Binary alloy on the simple cubic lattice, with V₁, V₂, V₃, V₄ and V₅

The infinite simple cubic lattice consists of the integer points (x, y, z), with metric R² = x² + y² + z². Each site has an occupation n = 0 or 1, and H = Σ V nᵢnⱼ, counting each pair once, with couplings labelled by symmetry class. A solute atom has n = 1, and a host atom n = 0.

class | R² | example | pairs per site
1 | 1 | (0,0,0) to (1,0,0) | 3
2 | 2 | (0,0,0) to (1,1,0) | 6
3 | 3 | (0,0,0) to (1,1,1) | 4
4 | 4 | (0,0,0) to (2,0,0) | 3
5 | 5 | (0,0,0) to (2,1,0) | 12

Bound the least energy per site E₀ at each concentration θ from 0 to 1/2, for (V₁, V₂, V₃, V₄, V₅) = (8, 3, −9, 4, 9), (4, 2, 1, −1, 1) and (12, 1, 5, 3, 1).

With spatial averages θ = ⟨n⟩ and P = ⟨nᵢnⱼ⟩, the energy per site is E = 3V₁P₁ + 6V₂P₂ + 4V₃P₃ + 3V₄P₄ + 12V₅P₅. An inequality that holds in every state of a small cluster can be averaged over all the cluster's symmetry images. That makes it a linear constraint on these moments in any configuration, periodic or not. Below, a, b, c, … are the values on a cluster's sites, in order, and brackets give the classes of their pairs. Coexisting domains of two structures attain the chord between their points (θ, E). Kanamori's method proves a chord to be E₀ by writing E minus the chord as a sum of nonnegative terms.

For (8, 3, −9, 4, 9), E = 24P₁ + 18P₂ − 36P₃ + 12P₄ + 108P₅. A search of periodic cells suggests these structures, with moments (θ, P₁, P₂, P₃, P₄, P₅):
I: the pure host; (0, 0, 0, 0, 0, 0); E = 0
II: solute atoms only at (0,0,0), with periods (1,1,1), (1,−1,1), (−1,1,1) (4-site cell, space group Im-3m); (1/4, 0, 0, 1/4, 1/4, 0); E = −6
III: solute atoms only where y + z ≡ 0 mod 2 (2-site cell, space group P4/mmm); (1/2, 1/6, 1/6, 1/2, 1/2, 1/6); E = 13

On the pair a (0,0,0), b (1,1,1) [in class 3], L₁ = ⟨a(1−b)⟩ = θ − P₃ ≥ 0.
On the triangle a (0,0,0), b (2,0,0), c (1,1,1) [ac, bc in class 3; ab in 4], the integer N = a+b−c has ⟨N⟩ = θ and ⟨N²⟩ = 3θ − 4P₃ + 2P₄, so N(N−1) ≥ 0 gives L₂ = θ − 2P₃ + P₄ ≥ 0.
Chord I–II is exact, as E + 24θ = 12L₁ + 12L₂ + 24P₁ + 18P₂ + 108P₅ ≥ 0.
On the tetrahedron a (1,0,0), b (2,0,0), c (0,1,0), d (0,0,1) [ab in 1; ac, ad, cd in 2; bc, bd in 5], N = a+b+c+d has ⟨N⟩ = 4θ and ⟨N²⟩ = 4θ + 2P₁ + 6P₂ + 4P₅, so (N−1)(N−2) ≥ 0 gives L₃ = 1 − 4θ + P₁ + 3P₂ + 2P₅ ≥ 0.
On a (0,0,0), b (2,0,0), c (1,1,0), d (0,0,1), e (1,1,1) [ad, ce in 1; ac, bc, de in 2; ae, be, cd in 3; ab in 4; bd in 5], N = a+b−c+d−e has ⟨N⟩ = θ and ⟨N²⟩ = 5θ + 4P₁ − 6P₂ − 6P₃ + 2P₄ + 2P₅, so N(N−1) ≥ 0 gives L₄ = 2θ + 2P₁ − 3P₂ − 3P₃ + P₄ + P₅ ≥ 0.
On the tetrahedron a (0,0,0), b (2,1,0), c (2,0,1), d (0,1,1), add these lines, whose means follow the arrows:
  −(a + b + c + d) → −4θ
  ad + bc → 2P₂
  ab + ac + bd + cd → 4P₅
Over 2⁴ states the least sum is −1, so L₅ = 1 − 4θ + 2P₂ + 4P₅ ≥ 0.
Chord II–III is exact, as E − (76θ − 25) = (4/5)L₁ + (4/5)L₂ + (8/5)L₃ + (56/5)L₄ + (117/5)L₅ ≥ 0.

The formation energies E − 126θ are −75/2 (II) and −50 (III). A linear program at fixed θ also bounds E₀, starting from the range that the one-site moment leaves each term alone (Fréchet's inequalities). The table gives its bound at the θ of II and III as larger clusters are admitted, and the worst gap there, relative to the 37/2 by which III beats a random arrangement with the same θ, which has E = 63/2.

θ | 1/4 | 1/2 | gap
each term alone (Fréchet) | −9 | −18 | 168%
plus L on ≤ 3 sites | −6 | −12 | 135%
plus L on ≤ 4 sites | −6 | −3 | 86%
plus L on ≤ 5 sites | −6 | 13 | 0

For (4, 2, 1, −1, 1), E = 12P₁ + 12P₂ + 4P₃ − 3P₄ + 12P₅. The candidates are:
I: θ = 0, E = 0
IV: solute atoms only at (0,0,0), with periods (2,0,0), (0,2,0), (0,0,2) (8-site cell, space group Pm-3m); (1/8, 0, 0, 0, 1/8, 0); E = −3/8
II: θ = 1/4, E = 1/4
V: solute atoms only at (0,0,0), (1,1,0), (1,0,1), with periods (2,0,0), (0,2,0), (0,0,2) (8-site cell, space group Pm-3m); (3/8, 0, 1/4, 0, 3/8, 0); E = 15/8
VI: solute atoms only where x + y + z ≡ 0 mod 2 (2-site cell, rock-salt order); (1/2, 0, 1/2, 0, 1/2, 0); E = 9/2

On (0,0,0), (2,0,0), (0,1,0) [ac in 1; ab in 4; bc in 5], (b+c−a)(b+c−a−1) ≥ 0 gives L₆ = θ − P₁ − P₄ + P₅ ≥ 0.
Chord I–IV is exact, as E + 3θ = 3L₆ + 15P₁ + 12P₂ + 4P₃ + 9P₅ ≥ 0.
On the cube a (0,0,0), b (1,0,0), c (0,1,0), d (1,1,0), e (0,0,1), f (1,0,1), g (0,1,1), k (1,1,1), add:
  −(a + b + c + d + e + f + g + k) → −8θ
  ab + ac + ae + bd + bf + cd + cg + dk + ef + eg + fk + gk → 12P₁
  ad + af + ag + bc + be + bk + ce + ck + df + dg + ek + fg → 12P₂
  ak + bg + cf + de → 4P₃
Over 2⁸ states the least sum is −1, so L₇ = 1 − 8θ + 12P₁ + 12P₂ + 4P₃ ≥ 0.
Chord IV–II is exact, as E − (5θ − 1) = 3L₆ + L₇ + 3P₁ + 9P₅ ≥ 0.
On the sites of L₇, add:
  −2(a + b + c + d + e + f + g + k) → −16θ
  ab + ac + ae + bd + bf + cd + cg + dk + ef + eg + fk + gk → 12P₁
  ad + af + ag + bc + be + bk + ce + ck + df + dg + ek + fg → 12P₂
  ak + bg + cf + de → 4P₃
Over 2⁸ states the least sum is −3, so L₈ = 3 − 16θ + 12P₁ + 12P₂ + 4P₃ ≥ 0.
Chord II–V is exact, as E − (13θ − 3) = 3L₆ + L₈ + 3P₁ + 9P₅ ≥ 0.
On the sites of L₆, (a−b+c)(a−b+c−1) ≥ 0 gives L₉ = θ + P₁ − P₄ − P₅ ≥ 0.
On a (−1,−1,0), b (0,0,0), c (1,0,0), d (0,1,0) [bc, bd in 1; ab, cd in 2; ac, ad in 5], N = a+b+c+d has ⟨N⟩ = 4θ and ⟨N²⟩ = 4θ + 4P₁ + 4P₂ + 4P₅, so (N−1)(N−2) ≥ 0 gives L₁₀ = 1 − 4θ + 2P₁ + 2P₂ + 2P₅ ≥ 0.
Chord V–VI is exact, as E − (21θ − 6) = (3/2)L₅ + 3L₉ + (9/2)L₁₀ + 4P₃ ≥ 0.
The formation energies E − 37θ are −5 (IV), −9 (II), −12 (V) and −14 (VI). At θ = 1/2 the linear program's bound, with Fréchet's inequalities always kept, drops from 9/2 to 33/8 without L₁₀. No other single L matters there.

For (12, 1, 5, 3, 1), E = 36P₁ + 6P₂ + 20P₃ + 9P₄ + 12P₅. The candidates are:
I: θ = 0, E = 0
VII: solute atoms only where 3x + 5y − z ≡ 0 mod 12 (12-site cell, space group C2/m); (1/12, 0, 0, 0, 0, 0); E = 0
VIII: solute atoms only where 3x + 5y − z ≡ 0, 4 mod 12 (12-site cell, space group C2/m); (1/6, 0, 1/24, 0, 0, 0); E = 1/4
IX: solute atoms only where x + y − z ≡ 0 mod 4 (4-site cell, space group R-3m); (1/4, 0, 1/8, 0, 0, 0); E = 3/4
X: solute atoms only where 3x + 5y − z ≡ 0, 2, 4, 8 mod 12 (12-site cell, space group C2/m); (1/3, 0, 5/24, 0, 1/6, 0); E = 11/4
XI: solute atoms only where 3x + 5y − z ≡ 0, 2, 4, 6, 8 mod 12 (12-site cell, space group C2/m); (5/12, 0, 1/3, 0, 1/3, 0); E = 5
VI: θ = 1/2, E = 15/2

Chord I–VII is exact, as E = 36P₁ + 6P₂ + 20P₃ + 9P₄ + 12P₅ ≥ 0.
On a (0,0,−1), b (0,−1,0), c (−1,0,0), d (0,0,0), e (1,0,0), f (0,1,0), g (1,1,0), k (0,0,1), l (1,0,1), m (0,1,1), add:
  −(a + b + c + d + e + f + g + k + l + m) → −10θ
  ad + bd + cd + de + df + dk + eg + el + fg + fm + kl + km → 12P₁
  ab + ac + ae + af + bc + be + bk + cf + ck + dg + dl + dm + ef + ek + fk + gl + gm + lm → 18P₂
  ag + bl + cm + em + fl + gk → 6P₃
  ak + bf + ce → 3P₄
  al + am + bg + bm + cg + cl → 6P₅
Over 2¹⁰ states the least sum is −1, so L₁₁ = 1 − 10θ + 12P₁ + 18P₂ + 6P₃ + 3P₄ + 6P₅ ≥ 0.
Chord VII–VIII is not proved: E − (3θ − 3/10) = (3/10)L₁₁ + (162/5)P₁ + (3/5)P₂ + (91/5)P₃ + (81/10)P₄ + (51/5)P₅ ≥ 0 falls 1/20 short, at moments (1/10, 0, 0, 0, 0, 0) for which no structure was found.
On a (0,−1,0), b (−1,0,0), c (1,0,0), d (0,1,0), e (0,−1,1), f (−1,0,1), g (1,0,1), k (0,1,1), add:
  −(a + b + c + d + e + f + g + k) → −8θ
  ae + bf + cg + dk → 4P₁
  ab + ac + bd + cd + ef + eg + fk + gk → 8P₂
  af + ag + be + bk + ce + ck + df + dg → 8P₃
  ad + bc + ek + fg → 4P₄
  ak + bg + cf + de → 4P₅
Over 2⁸ states the least sum is −1, so L₁₂ = 1 − 8θ + 4P₁ + 8P₂ + 8P₃ + 4P₄ + 4P₅ ≥ 0.
Chord VIII–IX is exact, as E − (6θ − 3/4) = (3/4)L₁₂ + 33P₁ + 14P₃ + 6P₄ + 9P₅ ≥ 0.
On the tetrahedron a (−1,0,0), b (1,0,0), c (0,−1,1), d (0,1,1) [ac, ad, bc, bd in 3; ab, cd in 4], N = a+b+c+d has ⟨N⟩ = 4θ and ⟨N²⟩ = 4θ + 8P₃ + 4P₄, so (N−1)(N−2) ≥ 0 gives L₁₃ = 1 − 4θ + 4P₃ + 2P₄ ≥ 0.
On a (0,−1,0), b (−1,0,0), c (0,0,0), d (1,0,0), e (0,1,0), f (0,0,2), add:
  −2(a + b + d + e) − 3(c + f) → −14θ
  2(ac + bc + cd + ce) → 8P₁
  ab + ad + be + de → 4P₂
  3cf + ae + bd → 5P₄
  2(af + bf + df + ef) → 8P₅
Over 2⁶ states the least sum is −3, so L₁₄ = 3 − 14θ + 8P₁ + 4P₂ + 5P₄ + 8P₅ ≥ 0.
Chord IX–X is exact, as E − (24θ − 21/4) = (3/4)L₁₃ + (3/2)L₁₄ + 24P₁ + 17P₃ ≥ 0.
On a (1,1,−1), b (0,0,0), c (1,0,0), d (2,0,0), e (0,1,0), f (2,1,0), g (0,2,0), k (1,2,0), l (2,2,0), m (1,1,1), add:
  −8(a + c + e + f + k + m) − 10(b + d + g + l) → −88θ
  2(bc + be + cd + df + eg + fl + gk + kl) → 16P₁
  2(ac + ae + af + ak + ce + cf + cm + ek + em + fk + fm + km) → 24P₂
  4(ab + ad + ag + al + bm + dm + gm + lm) → 32P₃
  5(bd + bg + dl + gl) + 2(am + ck + ef) → 26P₄
  6(bf + bk + cg + cl + de + dk + el + fg) → 48P₅
Over 2¹⁰ states the least sum is −20, so L₁₅ = 10 − 44θ + 8P₁ + 12P₂ + 16P₃ + 13P₄ + 24P₅ ≥ 0.
Chord X–XI is exact, as E − (27θ − 25/4) = (5/4)L₁₃ + (1/2)L₁₅ + 32P₁ + 7P₃ ≥ 0.
Chord XI–VI is exact, as E − (30θ − 15/2) = 3L₅ + (9/2)L₁₃ + 36P₁ + 2P₃ ≥ 0.
The formation energies E − 83θ are −83/12 (VII), −163/12 (VIII), −20 (IX), −299/12 (X), −355/12 (XI) and −34 (VI). At θ = 1/2 the linear program's bound drops from 15/2 to 6 without L₁₃. No other single L matters there.

The searches whose results were kept took 1 s, with candidate clusters and inequalities already listed.